Cutting a complete bipartite graph of 3 and 4 sites into fragments: lower bounds in the extended Hubbard model

The seven sites have one orbital each, and the 12 bonds are 3–4, 1–4, 1–5, 1–6, 1–7, 2–4, 2–5, 2–6, 2–7, 3–5, 3–6 and 3–7. The Hamiltonian is H = −t Σ hᵢⱼ + U Σ nᵢ↑nᵢ↓ + V Σ (nᵢ − 1)(nⱼ − 1), where hᵢⱼ = Σσ (c†ᵢσ cⱼσ + h.c.) hops along a bond. Here t = 1, U = 12 and V = 2 on the bonds, so energies are in units of t.

We bound E₀, the lowest energy of this finite lattice model with seven electrons, using interacting pieces of at most six sites.

Bounds are rounded outwards (lower ones down, upper ones up). Gaps and percentages come from the printed numbers.

From above, the best determinant found gives −2.190 and a Lanczos vector of spin 1/2 over 1225 determinants gives E₀ ≤ −2.542, with a hopping energy of −4.42. For a lower bound, put xᵢ = nᵢ − 1 and qᵢ = xᵢ²/2. Since Σxᵢ = 0, the on-site terms equal 12Σqᵢ. If H is cut into pieces, E₀ is at least the sum of their lowest eigenvalues, each taken over all electron numbers N and spins S (Anderson's bound).

Start with the connected triples. Each term is shared equally among those of the 30 pieces that contain it. Like pieces share a row.

piece | how many | N, S | energy ≥
−0.2(h₁₄ + h₂₄) + (6/7)(q₁ + q₂) + q₄ + 0.4(x₁x₄ + x₂x₄) | 12 | 3, 1/2 | −0.31118
−0.2(h₁₄ + h₁₅) + (6/7)q₁ + q₄ + q₅ + 0.4(x₁x₄ + x₁x₅) | 18 | 3, 1/2 | −0.30907

So E₀ ≥ −12×0.31118 − 18×0.30907 = −9.29742. The pieces' ground states disagree: ⟨q₄⟩ is 0.077 in {1, 4, 5} but 0.141 in {2, 3, 4} (the symmetry-averaged trial state has 0.023). Moving a little of a term to the piece where it contributes the higher energy raises the sum.

The next table tunes the shares, then adds a free-electron piece that spans the whole graph (its minimum is −Σ|one-electron levels|), and then lets overlapping pieces trade terms Sᵢ·Sⱼ, xᵢxⱼ and longer hops that cancel in the sum.

pieces | how many | sites in each | equal | tuned | free piece | trades | gap/hopping energy | seconds
bonds | 12 | 2 | −16.633 | −16.633 | −6.546 | −6.546 | 91% | 0.09
stars (a site and its neighbours) | 7 | 4–5 | −6.669 | −4.000 | −3.924 | −3.849 | 30% | 1.1
connected triples | 30 | 3 | −9.298 | −7.417 | −5.426 | −5.426 | 65% | 0.4
squares | 18 | 4 | −5.478 | −5.478 | −5.059 | −5.059 | 57% | 0.3
connected sets of four | 34 | 4 | −6.124 | −4.672 | −4.368 | −4.328 | 40% | 1.5
fused squares (joined in pairs where they share two or more sites) | 7 | 6 | −3.214 | −2.852 | −2.852 | −2.815 | 6.2% | 14

For the fused squares, the three steps remove 54%, 0% and 6% of the equal shares' gap.

Here is a whole certificate on the fused squares, with the shares from the column “trades” rounded. Copies are images under the symmetries of H. A piece's slack is its mean in the symmetry-averaged trial state less its bound.

piece | copies | N, S | energy ≥ | slack
−0.2(h₁₄ + h₁₅ + h₁₆ + h₂₄ + h₂₅ + h₂₆ + h₃₄ + h₃₅ + h₃₆) + 0.41(q₁ + q₂ + q₃) + 3.65(q₄ + q₅ + q₆) − 0.23(x₁x₂ + x₁x₃ + x₂x₃) + 0.13(x₁x₄ + x₁x₅ + x₁x₆ + x₂x₄ + x₂x₅ + x₂x₆ + x₃x₄ + x₃x₅ + x₃x₆) − 0.015(x₄x₅ + x₄x₆ + x₅x₆) + 0.04(S₁·S₂ + S₁·S₃ + S₂·S₃) − 0.04(S₁·S₄ + S₁·S₅ + S₁·S₆ + S₂·S₄ + S₂·S₅ + S₂·S₆ + S₃·S₄ + S₃·S₅ + S₃·S₆) − 0.075(S₄·S₅ + S₄·S₆ + S₅·S₆) | 4 | 6, 1 | −0.330 | 0.044
−0.19(h₁₄ + h₁₅ + h₁₆ + h₁₇ + h₂₄ + h₂₅ + h₂₆ + h₂₇) + 5.18(q₁ + q₂) + 0.35(q₄ + q₅ + q₆ + q₇) + 0.92x₁x₂ + 0.805(x₁x₄ + x₁x₅ + x₁x₆ + x₁x₇ + x₂x₄ + x₂x₅ + x₂x₆ + x₂x₇) + 0.01(x₄x₅ + x₄x₆ + x₄x₇ + x₅x₆ + x₅x₇ + x₆x₇) − 0.16S₁·S₂ + 0.06(S₁·S₄ + S₁·S₅ + S₁·S₆ + S₁·S₇ + S₂·S₄ + S₂·S₅ + S₂·S₆ + S₂·S₇) + 0.05(S₄·S₅ + S₄·S₆ + S₄·S₇ + S₅·S₆ + S₅·S₇ + S₆·S₇) | 3 | 6, 1 | −0.481 | 0.044
−0.02(h₁₄ + h₁₅ + h₁₆ + h₁₇ + h₂₄ + h₂₅ + h₂₆ + h₂₇ + h₃₄ + h₃₅ + h₃₆ + h₃₇) | 1 | free | −0.139 | 0.051

So E₀ ≥ −4×0.330 − 3×0.481 − 0.139 = −2.902. The slacks of all copies add up to 0.359, which is this certificate's gap up to rounding, and 49% of that lies in the piece on {1, 2, 3, 4, 5, 6} and its images. The best entry in the table of all the cuts gives −2.815 ≤ E₀ ≤ −2.542.